Two-electron density-matrix bounds for pentalene (C₈H₆), (12e, 12o)

The model geometry is planar C2h, with these bond lengths in Å: C1–C2, C5–C6 1.35; C1–C8, C4–C5 1.47; C2–C3, C6–C7 1.46; C3–C4, C7–C8 1.35; C3–C7 1.46; C1–H1, C5–H4 1.08; C2–H2, C6–H5 1.07; C4–H3, C8–H6 1.08. Angles: C4–C3–C2 145°, C7–C3–C2 107°, H2–C2–C3 125°, H3–C4–C3 129°, H1–C1–C2 127°. H is the Coulomb Hamiltonian of 12 electrons in the 12 natural orbitals of a ¹Ag CASSCF/6-31G solution, with 21 inner orbitals (11 ag, 10 bu) kept full. This finite model is defined by its integrals in double precision, and its lower bounds say nothing about the continuum.

Orbitals (C2h labels; main atomic weights):
1 (bu): σ(C3–C4, C7–C8); C4/C8 2p 38%, C3/C7 2p 35%
2 (ag): σ(C3–C4, C7–C8); C3/C4/C7/C8 2p 77%, C4/C8 2s 12%
3 (au): π(C–C); C3/C7 2p 45%, C4/C8 2p 26%
4 (bg): π(C1–C2, C5–C6); C2/C6 2p 49%, C1/C5 2p 45%
5 (bg): π(C3–C4, C7–C8); C4/C8 2p 59%, C3/C7 2p 33%
6 (au): mixed π; C1/C5 2p 38%, C2/C6 2p 32%
7 (au): mixed π; C4/C8 2p 33%, C2/C6 2p 27%, C1/C5 2p 24%
8 (bg): π*(C–C); C1/C5 2p 51%, C2/C6 2p 38%
9 (au): π*(C–C); C1/C2/C5/C6 2p 49%, C4/C8 2p 32%
10 (bg): π*(C–C); C3/C7 2p 63%, C4/C8 2p 27%
11 (bu): σ*(C3–C4, C7–C8); C4/C8 2p 28%, C3/C7 2p 25%, C4/C8 2s 24%
12 (ag): σ*(C3–C4, C7–C8); C3/C4/C7/C8 2p 51%, C3/C7 2s 26%

The determinant Φ with occupations |222222000000⟩ lies at −306.2221 hartree. E is H's lowest singlet eigenvalue, in millihartree (mEh) from there, and −E will be called the correlation energy. How closely does each positivity condition bound E, and what does it forbid?

Energy bounds are rounded outwards (lower ones down, upper ones up). The gaps and percentages that follow come from the printed numbers, and are rounded down where marked ≥.

⟨H⟩ is linear in the one- and two-electron density matrices (the moments), so its minimum under conditions that every state obeys is a lower bound, here certified in interval arithmetic. The minimizing moments are called the optimum. With annihilators a, occupations n = a†a and their total N, ⟨B†B⟩ ≥ 0 for any linear combination B of monomials aa (D), a†a† (Q) or a†a (G). For aaa (T1) or a†aa (T2), the three-electron terms cancel in ⟨B†B + BB†⟩ ≥ 0. The moments are spin-invariant, and obey the sum rules ⟨X(N − 12)⟩ = ⟨XS_z⟩ = 0 for X = 1 or a†a. So the 12 electrons form 21 singlet and 45 triplet pairs, as do the 12 holes. The 1,446 distinct moments fill blocks of these sizes.
operators | Ag | Bg | Au | Bu
D, Q, spin 0 | 26 | 16 | 16 | 20
D, Q, spin 1 | 14 | 16 | 16 | 20
G, spin 0 | 40 | 32 | 32 | 40
G, spin 1 | 40 | 32 | 32 | 40
T1, spin 1/2 | 138 | 148 | 148 | 138
T1, spin 3/2 | 58 | 52 | 52 | 58
T2, spin 1/2 | 416 | 448 | 448 | 416
T2, spin 3/2 | 196 | 200 | 200 | 196

H couples Φ by V = 88 mEh to a function with occupations |222121110000⟩ that lies Δ = 729 above it, so those two alone reach about Δ/2 − √(V² + Δ²/4) = −10. Full CI (57,008 ¹Ag functions) gives a state Ψ with the leading weights |222222000000⟩ 0.800, |222121110000⟩ 0.028, |222220200000⟩ 0.022, |222202200000⟩ 0.013, |222211100100⟩ 0.011, |221221101000⟩ 0.0089 and occupations 1.983, 1.981, 1.948, 1.911, 1.897, 1.849, 0.183, 0.090, 0.063, 0.059, 0.019, 0.017. Ψ proves E ≤ −180.568 and is numerically exact, so a lower bound's gap to that is its own slack. Among cheaper upper bounds, CISD (193 functions) gives −157, CISDT (1,523 functions) gives −158 and CISDTQ (7,174 functions) gives −179.05.

In the ladder, Pauli caps each spin orbital at one electron. An eigenvalue is the least value of a condition's mean square over B with coefficients of norm 1, and the last column has those below −10⁻⁵ of the next two conditions, at each optimum.
conditions | E ≥ | gap | gap over −E | seconds | eigenvalues
D | −11461 | 11280.432 | 6247% | 1.2 | Q −5.0, G −30
D+Pauli | −6547 | 6366.432 | 3526% | 1.3 | Q −1.0, G −9.9
DQ | −2856 | 2675.432 | 1482% | 1.2 | G −5.0, T1 −0.50
DG | −212.8 | 32.232 | 18% | 1.6 | Q −0.046, T1 −0.048
DQG | −207.6 | 27.032 | 15% | 1.7 | T1 −0.022, T2 −0.030
DQG+T1 | −190.96 | 10.392 | 5.8% | 4.3 | T2 −0.0075
DQG+T2 | −181.655 | 1.087 | 0.60% | 46 | –
DQG+T1+T2 | −181.655 | 1.087 | 0.60% | 57 | –

D alone lets orbital 2 [σ(C3–C4, C7–C8)] hold 5.90 electrons, and Pauli closes 44% of the D gap.

The D+Pauli optimum violates Q, for example on orbitals 1 [σ(C3–C4, C7–C8)] and 3 [π(C–C)]. For B = a†₁↑a†₃↑, B†B = (1−n₁↑)(1−n₃↑) = 1 − n₁↑ − n₃↑ + n₁↑n₃↑ has the mean 0.001 in Ψ, but −0.952 in that optimum. In all, Q closes 58% of the D+Pauli gap. Imposing this inequality alone gives E ≥ −6519, or 0.8% of the gain from Q. All of Q on these 2 orbitals gives E ≥ −6502, or 1.2% of that gain.

The DQ optimum violates G, for example on orbitals 6 [mixed π] and 9, 10 [π*(C–C)]. Take B₁ = a†₉↑a₁₀↑ and B₂ = a†₆↑a₁₀↑.
rounded mean of | Ψ | DQ
B₁†B₁ = (1−n₉↑)n₁₀↑ = n₁₀↑ − n₉↑n₁₀↑ | 0.028 | −0.335
B₂†B₂ = (1−n₆↑)n₁₀↑ = n₁₀↑ − n₆↑n₁₀↑ | 0.010 | −0.348
B₁†B₂ = −n₁₀↑a†₆↑a₉↑ | 0.000 | 0.835
The last column's −0.348 for B₂ is already impossible, and the cross term makes it worse. For B = B₁ − B₂, ⟨B†B⟩ = −0.335 − 0.348 − 2×0.835 = −2.353, against 0.038 in Ψ. In all, G closes 99% of the DQ gap. Imposing this 2×2 block alone gives E ≥ −2852, or 0.2% of the gain from G. All of G on these 3 orbitals gives E ≥ −2849, or 0.3% of that gain.

The DG optimum violates Q, for example on orbitals 4 [π(C1–C2, C5–C6)], 5 [π(C3–C4, C7–C8)] and 6, 7 [mixed π]. Take B₁ = a†₇↑a†₇↓, B₂ = a†₆↑a†₆↓, B₃ = a†₅↑a†₅↓ and B₄ = a†₄↑a†₄↓.
rounded mean of | Ψ | DG
B₁†B₁ = (1−n₇↑)(1−n₇↓) = 1 − n₇↑ − n₇↓ + n₇↑n₇↓ | 0.864 | 0.786
B₂†B₂ = (1−n₆↑)(1−n₆↓) = 1 − n₆↑ − n₆↓ + n₆↑n₆↓ | 0.038 | 0.089
B₃†B₃ = (1−n₅↑)(1−n₅↓) = 1 − n₅↑ − n₅↓ + n₅↑n₅↓ | 0.029 | 0.046
B₄†B₄ = (1−n₄↑)(1−n₄↓) = 1 − n₄↑ − n₄↓ + n₄↑n₄↓ | 0.019 | 0.026
B₁†B₂ = a₇↓a₇↑a†₆↑a†₆↓ = a†₆↑a†₆↓a₇↓a₇↑ | −0.143 | −0.163
B₁†B₃ = a₇↓a₇↑a†₅↑a†₅↓ = a†₅↑a†₅↓a₇↓a₇↑ | −0.112 | −0.162
B₁†B₄ = a₇↓a₇↑a†₄↑a†₄↓ = a†₄↑a†₄↓a₇↓a₇↑ | −0.068 | −0.075
B₂†B₃ = a₆↓a₆↑a†₅↑a†₅↓ = a†₅↑a†₅↓a₆↓a₆↑ | 0.018 | 0.006
B₂†B₄ = a₆↓a₆↑a†₄↑a†₄↓ = a†₄↑a†₄↓a₆↓a₆↑ | 0.021 | −0.010
B₃†B₄ = a₅↓a₅↑a†₄↑a†₄↓ = a†₄↑a†₄↓a₅↓a₅↑ | 0.005 | 0.004
For B = B₁ + B₂ + 2B₃ + 2B₄, the last column gives ⟨B†B⟩ = 0.786 + 0.089 + 4×0.046 + 4×0.026 − 2×0.163 − 4×0.162 − 4×0.075 + 4×0.006 − 4×0.010 + 8×0.004 = −0.095, against 0.284 in Ψ. In all, Q closes 16% of the DG gap. Imposing this 4×4 block alone gains next to nothing. All of Q on these 4 orbitals gains next to nothing.

The DQG optimum violates T1, for example on orbitals 4 [π(C1–C2, C5–C6)], 6 [mixed π] and 8 [π*(C–C)]. For B = a₈↑a₆↑a₄↑ (braces are anticommutators), {B†, B} = n₄↑n₆↑n₈↑ + (1−n₄↑)(1−n₆↑)(1−n₈↑) = 1 − n₄↑ − n₆↑ − n₈↑ + n₄↑n₆↑ + n₄↑n₈↑ + n₆↑n₈↑ has the mean 0.005 in Ψ, but −0.009 in that optimum. In all, T1 closes 62% of the DQG gap. Imposing this inequality alone gives E ≥ −207.4, or 1.2% of the gain from T1. All of T1 on these 3 orbitals gives E ≥ −207.4, or 1.2% of that gain.

The DQG optimum violates T2, for example on orbitals 7 [mixed π] and 8, 9 [π*(C–C)]. Take B₁ = a†₉↓a₈↑a₇↑ and B₂ = a†₈↓a₉↑a₇↑.
rounded mean of | Ψ | DQG
{B₁†, B₁} = n₇↑n₈↑(1−n₉↓) + (1−n₇↑)(1−n₈↑)n₉↓ = n₉↓ + n₇↑n₈↑ − n₇↑n₉↓ − n₈↑n₉↓ | 0.014 | 0.005
{B₂†, B₂} = n₇↑(1−n₈↓)n₉↑ + (1−n₇↑)n₈↓(1−n₉↑) | 0.019 | 0.003
{B₁†, B₂} = −[n₇↑ + (1−n₇↑)]a†₈↑a†₈↓a₉↓a₉↑ = −a†₈↑a†₈↓a₉↓a₉↑ | −0.007 | −0.011
In the last column the cross term's size exceeds the Cauchy–Schwarz limit √(0.005×0.003) = 0.004. For B = B₁ + B₂, ⟨B†B + BB†⟩ = 0.005 + 0.003 − 2×0.011 = −0.014, against 0.019 in Ψ. In all, T2 closes 96% of the DQG gap. Imposing this 2×2 block alone gains next to nothing. All of T2 on these 3 orbitals gives E ≥ −207.3, or 1.2% of the gain from T2.

T2 closes 90% of the DQG+T1 gap. Its eigenvalue −0.0075 at that optimum belongs to B = 0.22 a†₇↑a₁₀↑a₅↑ − 0.19 a†₃↓a₆↓a₆↑ + 0.17 n₁₀↓a₃↑ − 0.17 a†₈↓a₉↓a₄↑ + 0.17 a†₉↓a₁₀↓a₅↑ + …

The optima's moments, here and above, are uncertified. In this selection, n with no arrow counts both spins, and S is an orbital's spin.
rounded mean of | Ψ | DQG+T1+T2 | DQG+T1 | DQG | DQ
n₁ | 1.983 | 1.983 | 1.982 | 1.980 | 1.000
n₂ | 1.981 | 1.981 | 1.977 | 1.977 | 1.000
n₃ | 1.948 | 1.947 | 1.948 | 1.941 | 1.000
n₄ | 1.911 | 1.910 | 1.907 | 1.904 | 1.000
n₅ | 1.897 | 1.894 | 1.878 | 1.868 | 1.000
n₆ | 1.849 | 1.842 | 1.821 | 1.754 | 1.000
n₇ | 0.183 | 0.191 | 0.225 | 0.293 | 1.000
n₈ | 0.090 | 0.092 | 0.097 | 0.102 | 1.000
n₉ | 0.063 | 0.064 | 0.065 | 0.070 | 1.000
n₁₀ | 0.059 | 0.060 | 0.062 | 0.070 | 1.000
n₁₁ | 0.019 | 0.019 | 0.020 | 0.022 | 1.000
n₁₂ | 0.017 | 0.018 | 0.018 | 0.020 | 1.000
a†₇↑a†₇↓a₆↓a₆↑ | −0.143 | −0.147 | −0.119 | −0.163 | −0.295
a†₇↑a†₇↓a₅↓a₅↑ | −0.112 | −0.114 | −0.128 | −0.142 | −0.056
a†₈↑a†₈↓a₄↓a₄↑ | −0.083 | −0.082 | −0.079 | −0.086 | 0.167
S₄·S₆ | −0.029 | −0.029 | −0.024 | −0.026 | 0.672
S₇·S₈ | −0.025 | −0.025 | −0.020 | −0.024 | 0.006

So −181.655 ≤ E ≤ −180.568. CISD provably holds at least 157/207.6 ≥ 75.6% of the correlation energy by DQG, and 157/181.655 ≥ 86.4% by DQG+T1+T2.